The best order of 9 unequal ions in a linear harmonic trap

9 classical particles move on the x axis: 4 of kind A (charge q = 1, trap energy 0.5x²), 4 of kind B (charge q = 4, trap energy 0.5x²) and 1 of kind C (charge q = 9, trap energy 0.5x²). A pair at distance r adds qq′/r. Find the order in the ground state, and enclose its energy E₀.

Bounds, including the cost of other orders, are rounded outwards (lower ones down, upper ones up), and the closest rival's energy down and its slack up. Percentages come from the printed bounds.

Clusters first. Write each trap energy as kx²/2. The k total 9, so Lagrange's identity bounds the trap energy below by Σ_pairs kk′r²/18, and each pair can be minimized alone.
pair | number | energy | best r | minimum
AA | 6 | (1/18)r² + 1/r | 2.08 | 0.7211
AB | 16 | (1/18)r² + 4/r | 3.302 | 1.8171
AC | 4 | (1/18)r² + 9/r | 4.327 | 3.1201
BB | 6 | (1/18)r² + 16/r | 5.241 | 4.5789
BC | 4 | (1/18)r² + 36/r | 6.868 | 7.8622
So E₀ ≥ 104.80. The sum of a triple's three such pair energies has the minimum (certified as below) AAA 2.414 (×4), AAB 4.610 (×24), AAC 7.217 (×6), BAB 8.320 (×24), BAC 12.832 (×16), BBB 15.326 (×4), BBC 21.910 (×6). Each pair lies in 7 triples, and dividing the total by 7 gives E₀ ≥ 108.76. The 126 clusters of 4, divided by 21, give 113.96. The 126 clusters of 5, divided by 35, give 119.07.

In a fixed order each pair energy is convex in x′ − x, so it lies above its tangent at trial positions, a constant force qq′/r². The particles then decouple. With G the net force on one from the others, minimizing kx²/2 − Gx gives E ≥ E_trial − Σ (kx − G)²/(2k) for that whole order. Take BBBAAAABC at −5.51, −3.38, −1.56, −0.45, 0.15, 0.74, 1.38, 2.68, 5.95. For each later particle, a row gives the distance, the pair energy and the force on that particle.
B₁ | 2.13, 7.5117, 3.527 | 3.95, 4.0506, 1.025 | 5.06, 0.7905, 0.156 | 5.66, 0.7067, 0.125 | 6.25, 0.64, 0.102 | 6.89, 0.5806, 0.084 | 8.19, 1.9536, 0.239 | 11.46, 3.1414, 0.274
B₂ | 1.82, 8.7912, 4.83 | 2.93, 1.3652, 0.466 | 3.53, 1.1331, 0.321 | 4.12, 0.9709, 0.236 | 4.76, 0.8403, 0.177 | 6.06, 2.6403, 0.436 | 9.33, 3.8585, 0.414
B₃ | 1.11, 3.6036, 3.246 | 1.71, 2.3392, 1.368 | 2.3, 1.7391, 0.756 | 2.94, 1.3605, 0.463 | 4.24, 3.7736, 0.89 | 7.51, 4.7936, 0.638
A₄ | 0.6, 1.6667, 2.778 | 1.19, 0.8403, 0.706 | 1.83, 0.5464, 0.299 | 3.13, 1.278, 0.408 | 6.4, 1.4063, 0.22
A₅ | 0.59, 1.6949, 2.873 | 1.23, 0.813, 0.661 | 2.53, 1.581, 0.625 | 5.8, 1.5517, 0.268
A₆ | 0.64, 1.5625, 2.441 | 1.94, 2.0619, 1.063 | 5.21, 1.7274, 0.332
A₇ | 1.3, 3.0769, 2.367 | 4.57, 1.9694, 0.431
B₈ | 3.27, 11.0092, 3.367
particle | G | kx | slack
B₁ | −5.532 | −5.51 | 0.000242
B₂ | −3.353 | −3.38 | 0.000365
B₃ | −1.506 | −1.56 | 0.00146
A₄ | −0.543 | −0.45 | 0.00432
A₅ | 0.165 | 0.15 | 0.000113
A₆ | 0.837 | 0.74 | 0.00470
A₇ | 1.327 | 1.38 | 0.00140
B₈ | 2.661 | 2.68 | 0.000181
C₉ | 5.944 | 5.95 | 1.80×10⁻⁵
The rows' pair energies sum to 19.3751 + 19.5995 + 17.6096 + 5.7377 + 5.6406 + 5.3518 + 5.0463 + 11.0092, and the trap adds 44.7400. The minimum for BBBAAAABC is therefore in [134.097, 134.110].

trial for BBBAAAABC | lower | upper | gap/E₀
equal spacing 1.4 from −5.6, matched to the equilibrium | −231 | 160 | 292%
equilibrium rounded to 0.1 | 129.9 | 134.3 | 3.3%
equilibrium rounded to 0.01 | 134.097 | 134.110 | 0.0097%
equilibrium rounded to 0.001 | 134.109237 | 134.109282 | 3.4×10⁻⁵%
Measured from the final upper bound, the cluster bounds leave 22%, 19%, 15% and 11%.

The closest rival, BBAAAABBC, taken at −5.1, −2.91, −1.6, −0.97, −0.38, 0.21, 1.29, 3.13, 6.34, has the unbalanced forces −0.022, 0.05, −0.04, 0.006, −0.102, 0.101, −0.003, −0.013, 0.011, so it can't go below its energy less its slack, 134.845 − 0.013 = 134.832. Certifying all 318 orders (up to reflection) at their equilibria, in interval arithmetic, took 1.3 s. The table has the lowest 14 and the highest two.
rank | order | spacings | E, at least
1 | BBBAAAABC | 2.14, 1.82, 1.10, 0.60, 0.59, 0.63, 1.30, 3.27 | 134.109278
2 | BBAAAABBC | 2.20, 1.30, 0.63, 0.59, 0.60, 1.08, 1.84, 3.21 | 134.845
3 | BBABAAABC | 2.16, 1.34, 1.05, 1.03, 0.61, 0.64, 1.31, 3.26 | 135.21
4 | BBAAABABC | 2.19, 1.31, 0.63, 0.60, 1.01, 1.07, 1.35, 3.24 | 135.56
5 | BBAABAABC | 2.17, 1.32, 0.65, 1.00, 1.02, 0.65, 1.32, 3.25 | 135.69
6 | BBBAAABAC | 2.13, 1.81, 1.11, 0.61, 0.61, 1.12, 1.10, 2.81 | 136.62
7 | BABAAABBC | 1.76, 1.06, 1.13, 0.61, 0.60, 1.08, 1.83, 3.21 | 137.73
8 | BBABAABAC | 2.15, 1.34, 1.04, 1.05, 0.63, 1.13, 1.09, 2.81 | 137.85
9 | BBBAABAAC | 2.12, 1.81, 1.12, 0.63, 1.05, 1.00, 0.71, 2.79 | 138.20
10 | BBAABABAC | 2.16, 1.31, 0.64, 0.99, 1.05, 1.16, 1.08, 2.81 | 138.50
11 | BABAABABC | 1.75, 1.05, 1.13, 0.62, 1.03, 1.06, 1.35, 3.23 | 138.57
12 | BABBAAABC | 1.73, 1.03, 1.64, 1.03, 0.60, 0.63, 1.31, 3.26 | 138.64
13 | BBAAABBAC | 2.18, 1.31, 0.63, 0.60, 1.01, 1.65, 1.07, 2.80 | 138.64
14 | BABABAABC | 1.74, 1.04, 1.16, 1.04, 1.01, 0.65, 1.32, 3.25 | 138.86
317 | AABBBCBAA | 0.65, 0.86, 1.51, 1.54, 2.11, 1.99, 0.85, 0.65 | 185.17
318 | AABBCBBAA | 0.65, 0.86, 1.51, 2.05, 2.05, 1.51, 0.86, 0.65 | 186.54
The first equilibrium's energy is at most 134.109279. So 134.109278 ≤ E₀ ≤ 134.109279, and the ground state is BBBAAAABC. Any inequivalent order costs at least 0.73 more, about 0.54% of E₀.